The terms of spin 0 of g¹² with Coulomb repulsion on a sphere: a test of Hund's first rule by pair counting

Twelve electrons occupy the 18 states of one l = 4 shell, without spin–orbit coupling. With n_λ the number of pairs of orbital angular momentum λ,
H = 100 n₀ + 17 n₁ + 20 n₂ − 7 n₃ − n₄ − 17 n₅ − 6 n₆ − 18 n₇ + 20 n₈,
scaled and rounded from Coulomb repulsion on a sphere's surface, less its monopole part. Bound E, the lowest of the 172 terms of spin 0, and compare it with the term that Hund's rules pick.

Bounds are rounded outwards (lower ones down, upper ones up), the certificate's collected terms down, and the distance to Hund's term up. Gaps and percentages come from the printed numbers.

Hund's term ⁷M occurs once and contains the determinant with m = 4, …, −4 up and m = 4, 3, 2 down. That has n₀ = 1/3, n₁ = 4, n₂ = 5/3, n₃ = 28/3, n₄ = 3, n₅ = 599/39, n₆ = 13/3, n₇ = 290/13 and n₈ = 17/3, so E(⁷M) ≈ −508.97. Likewise m = 4, 3, 2, 1, 0, −1 up and m = 4, 3, 2, 1, 0, −1 down is a ¹X state with n₀ = 1/3, n₁ = 3, n₂ = 5/3, n₃ = 7, n₄ ≈ 3.31, n₅ = 170/13, n₆ = 191/33, n₇ = 285/13 and n₈ = 386/39, so, from the unrounded numbers, E ≤ −388.3.

Minimizing ⟨H⟩ over mean n_λ ≥ 0, under conditions that every state obeys, bounds E from below. Of the 66 pairs, spin 0 makes Y = n₁ + n₃ + n₅ + n₇ = S(S + 1)/2 + 3·12·10/8 = 45 triplets. So E ≥ −936.0, at n₆ = 21 and n₇ = 45. The squares of the charge and spin multipoles of rank k ≤ 8 can't be negative: G_k = 12 + 2 Σ R_k n_λ ≥ 0 and G′_k = 36 + 2 (Σ_(λ odd) − 3 Σ_(λ even)) R_k n_λ ≥ 0, with the 6j symbol R_k = 9(−1)^λ{4 4 λ; 4 4 k}. The six holes form pairs too. In a channel of w = 2λ + 1 (singlet) or 3(2λ + 1) (triplet) states, reordering the operators counts h_λ = n_λ + w(1 − 2·12/18) ≥ 0 of them, so n₀ ≥ 1/3, n₁ ≥ 3, n₂ ≥ 5/3, n₃ ≥ 7, n₄ ≥ 3, n₅ ≥ 11, n₆ ≥ 13/3, n₇ ≥ 15 and n₈ ≥ 17/3. With v particles unpaired (the seniority), the quasi-spin Casimir gives n₀ = (12 − v)(8 − v)/36. The levels divide into 1 with v = 0, 4 with v = 2, 37 with v = 4 and 130 with v = 6, so n₀ ≤ 8/3.

Each step imposes the violated condition that raises the bound most. Only the closest runners-up are named, and bounds come from the unrounded minima.
1. G₂ = 12 + (1540 n₀ + 1309 n₁ + 883 n₂ + 334 n₃ − 230 n₄ − 665 n₅ − 791 n₆ − 392 n₇ + 784 n₈)/770 is −32.5 there. Imposing G₂ ≥ 0 gives E ≥ −630.6, at n₃ ≈ 18.22, n₄ = 21 and n₇ ≈ 26.78. In its place, n₈ ≥ 17/3 would give −788.7, n₁ ≥ 3 would give −831.0 and n₃ ≥ 7 would give −859.0.
2. G₄ = 12 + (2002 n₀ + 1001 n₁ − 299 n₂ − 949 n₃ − 467 n₄ + 581 n₅ + 721 n₆ − 784 n₇ + 196 n₈)/1001 is −36.0 there. Imposing G₄ ≥ 0 gives E ≥ −501.9, at n₁ = 1.11, n₃ = 35.14, n₅ = 35/4 and n₆ = 21. In its place, n₅ ≥ 11 would give −574.1, G′₇ (which was −32) would give −581.8 and n₈ ≥ 17/3 would give −598.7.
3. Imposing n₀ ≥ 1/3 gives E ≥ −481.0, at n₀ = 1/3, n₁ ≈ 0.640, n₃ ≈ 35.29, n₅ = 653/72 and n₆ = 62/3. In its place, n₈ ≥ 17/3 would give −486.8.
4. Imposing n₈ ≥ 17/3 gives E ≥ −465.6, at n₀ = 1/3, n₃ ≈ 25.17, n₅ ≈ 10.86, n₆ = 15, n₇ ≈ 8.97 and n₈ = 17/3. In its place, G₈ (which was −6.6) would give −471.3.
5. Imposing n₂ ≥ 5/3 gives E ≥ −460.4, at n₀ = 1/3, n₂ = 5/3, n₃ = 238/11, n₅ ≈ 11.68, n₆ = 40/3, n₇ ≈ 11.68 and n₈ = 17/3. In its place, G′₄ (which was −26) would give −461.9.
6. G′₄ = 36 − (6006 n₀ − 1001 n₁ − 897 n₂ + 949 n₃ − 1401 n₄ − 581 n₅ + 2163 n₆ + 784 n₇ + 588 n₈)/1001 is −19.5 there. Imposing G′₄ ≥ 0 gives E ≥ −457.6, at n₀ = 1/3, n₂ = 5/3, n₃ ≈ 19.72, n₄ = 181/44, n₅ ≈ 15.03, n₆ ≈ 9.22, n₇ ≈ 10.25 and n₈ = 17/3. In its place, n₄ ≥ 3 would give −458.3.
7. Imposing n₁ ≥ 3 gives E ≥ −455.6, at n₀ = 1/3, n₁ = 3, n₂ = 5/3, n₃ ≈ 10.81, n₄ = 181/44, n₅ ≈ 10.03, n₆ ≈ 9.22, n₇ ≈ 21.16 and n₈ = 17/3. In its place, G₇ (which was −9.3) would give −456.1.
8. Imposing n₅ ≥ 11 gives E ≥ −454.8, at n₀ = 1/3, n₁ = 3, n₂ = 5/3, n₃ ≈ 10.25, n₄ ≈ 5.31, n₅ = 11, n₆ ≈ 8.03, n₇ ≈ 20.75 and n₈ = 17/3.
Now all 26 hold. For a certificate, subtract the conditions with rounded multipliers, collect terms, and give all 66 pairs the lowest coefficient:
H ≥ H − 12.244 G₂ − 3.3036 G₄ − 64.706 h₀ − 2.6877 h₈ − 2.7471 h₂ − 2.0603 h₁ − 0.83618 h₅ + 13.378 (Y − 45)
≥ −731.825 + 4.198 n₀ + 4.199 n₁ + 4.198 n₂ + 4.198 n₃ + 4.198 n₄ + 4.198 n₅ + 4.198 n₆ + 4.198 n₇ + 4.198 n₈
≥ −731.825 + 66·4.198 ≥ −454.8.

The best S = 0 vector in 500 determinants, with n_λ ≈ 0.39, 3.28, 2.28, 7.62, 4.72, 13.12, 6.60, 20.97, 7.01, gives E ≤ −417.2. Its excess of 37.6 over −454.8 comes from the certificate's terms (multiplier times value in the unrounded state), led by 12.244·1.23 for G₂ (40%), 3.3036·3.28 for G₄ (29%), 64.706·0.0599 for h₀ (10%), 2.6877·1.34 for h₈ (10%) and 0.83618·2.12 for h₅ (5%). The linear program (5 ms) leaves a gap of 41% of 91.8, that vector's distance to ⁷M. For O cubic in the fermion operators, O†O + OO† ≥ 0 has no three-body part. These T1 and T2 conditions (0.1 s) raise the bound to −433.6 (gap 18%).
So 75.3 ≤ E − E(⁷M) ≤ 91.8, with the lower bound from the run with T1 and T2, whose own certificate isn't printed. The terms of spin 0 obey Hund's first rule, as is proved from step 2 on.

Lower and upper bounds on the lowest term of each spin, measured from ⁷M:
S | how many | linear program | + T1, T2 | at most
3 | 8 | −22.2 | −12.1 | 0.0
2 | 82 | 15.2 | 29.7 | 46.5
1 | 238 | 40.8 | 58.2 | 75.9
0 | 172 | 54.1 | 75.3 | 91.8
The ground state has S = 3, and a change of spin costs at least 29.7.